The best order of 6 unequal parallel dipoles on a ring

6 classical particles move on a circle of radius 1: 1 of kind A (moment q = 1), 1 of kind B (moment q = 2), 1 of kind C (moment q = 3), 2 of kind D (moment q = 6) and 1 of kind E (moment q = 9). A pair at chord distance r adds qq′/r³. Find the order in the ground state, and enclose its energy E₀.

Bounds, including the cost of other orders, are rounded outwards (lower ones down, upper ones up), and the closest rival's energy down and its slack up. Percentages come from the printed bounds.

Clusters first. Each pair is best off diametrically opposite, which gives AB 1 × 0.25, AC 1 × 0.375, AD 2 × 0.75, AE 1 × 1.125, BC 1 × 0.75, BD 2 × 1.5, BE 1 × 2.25, CD 2 × 2.25, CE 1 × 3.375, DD 1 × 4.5, DE 2 × 6.75. So E₀ ≥ 35.125. The sum of a triple's three such pair energies has the minimum (certified as below) ABC 2.027 (×1), ABD 3.503 (×2), ABE 4.909 (×1), ACD 4.675 (×2), ACE 6.537 (×1), ADD 7.991 (×1), ADE 11.163 (×2), BCD 6.659 (×2), BCE 9.156 (×1), BDD 10.881 (×1), BDE 14.856 (×2), CDD 13.529 (×1), CDE 18.242 (×2), DDE 27.509 (×1). Each pair lies in 4 triples, and dividing the total by 4 gives E₀ ≥ 50.18. The 15 clusters of 4, divided by 6, give 67.97. The 6 clusters of 5, divided by 4, give 89.24.

In a fixed cyclic order a pair's angle θ stays between 0 and 2π, and with r = 2 sin(θ/2) its energy has a second derivative of at least (3/32)qq′. Under shifts δ with Σqδ = 0, the pairs' Taylor terms ½ × (3/32)qq′(δ − δ′)² add up to (81/64)Σqδ², as Σq = 27. So trial angles with net torques G (per radian) bound their whole order by E ≥ E_trial − Σ (16/81)G²/q. Take ADCDBE at 0, 51.7, 115.4, 179.1, 237.9, 302.9 degrees. For each later particle, a row gives the distance, the pair energy and the torque on that particle, each calculated from the angles.
A₁ | 0.872, 9.04799, 28.013 | 1.691, 0.62095, 0.589 | 2, 0.75007, 0.009 | 1.75, 0.37312, −0.31 | 0.956, 10.30557, −28.412
D₂ | 1.055, 15.31186, 36.971 | 1.793, 6.2457, 4.63 | 1.997, 1.5066, −0.122 | 1.626, 12.55656, −13.484
C₃ | 1.055, 15.31186, 36.971 | 1.753, 1.11293, 0.916 | 1.996, 3.39677, −0.334
D₄ | 0.982, 12.6795, 33.754 | 1.764, 9.83356, 7.876
B₅ | 1.075, 14.50551, 34.154
particle | G | slack
A₁ | 0.111 | 0.0024
D₂ | 0.018 | 1.1×10⁻⁵
C₃ | 0.007 | 3.2×10⁻⁶
D₄ | −0.02 | 1.3×10⁻⁵
B₅ | 0.084 | 0.00070
E₆ | −0.2 | 0.00088
The rows' pair energies sum to 21.0977 + 35.62072 + 19.82156 + 22.51306 + 14.50551. The minimum for ADCDBE is therefore in [113.5545, 113.5586].

trial for ADCDBE | lower | upper | gap/E₀
equal spacing | 39 | 117 | 69%
equilibrium rounded to 5° | 109.0 | 113.9 | 4.3%
equilibrium rounded to 1° | 112.82 | 113.58 | 0.67%
equilibrium rounded to 0.1° | 113.5545 | 113.5586 | 0.0036%
Measured from the final upper bound, the cluster bounds leave 69%, 56%, 40% and 21%.

The closest rival, ADBDCE, taken at 0, 51.6, 109.9, 168.2, 232.2, 302.9, has the torques −0.033, 0.104, −0.051, 0.123, −0.03, −0.113, so it can't go below its energy less its slack, 113.777 − 0.002 = 113.775. Certifying all 30 orders (up to rotation and reflection) at their equilibria, in interval arithmetic, took 0.04 s. The table has the lowest 14 and the highest two.
rank | order | spacings, each to the nearest degree | E, at least
1 | ADCDBE | 52, 64, 64, 59, 65, 57 | 113.5584
2 | ADBDCE | 52, 58, 58, 64, 71, 57 | 113.777
3 | ADBECD | 51, 59, 65, 71, 64, 51 | 113.932
4 | ADDCBE | 52, 74, 63, 49, 64, 57 | 114.406
5 | ACDDBE | 43, 63, 74, 59, 65, 56 | 114.56
6 | ADDBCE | 52, 74, 58, 49, 70, 57 | 114.63
7 | ACEBDD | 42, 70, 65, 59, 74, 50 | 115.03
8 | ADCBED | 51, 63, 49, 64, 82, 51 | 115.29
9 | ADCBDE | 51, 63, 49, 58, 82, 57 | 115.29
10 | ACDBDE | 43, 63, 58, 58, 82, 56 | 115.29
11 | ABDDCE | 39, 58, 74, 64, 70, 55 | 115.32
12 | ADBCDE | 51, 58, 49, 63, 82, 57 | 115.32
13 | ADBCED | 51, 58, 49, 70, 82, 51 | 115.55
14 | ABECDD | 38, 64, 70, 64, 74, 50 | 115.60
29 | ABCDED | 38, 48, 62, 82, 81, 49 | 118.48
30 | ABDEDC | 37, 57, 81, 82, 62, 41 | 118.98
The first equilibrium's energy is at most 113.5585. So 113.5584 ≤ E₀ ≤ 113.5585, and the ground state is ADCDBE. Any inequivalent order costs at least 0.21 more, about 0.18% of E₀.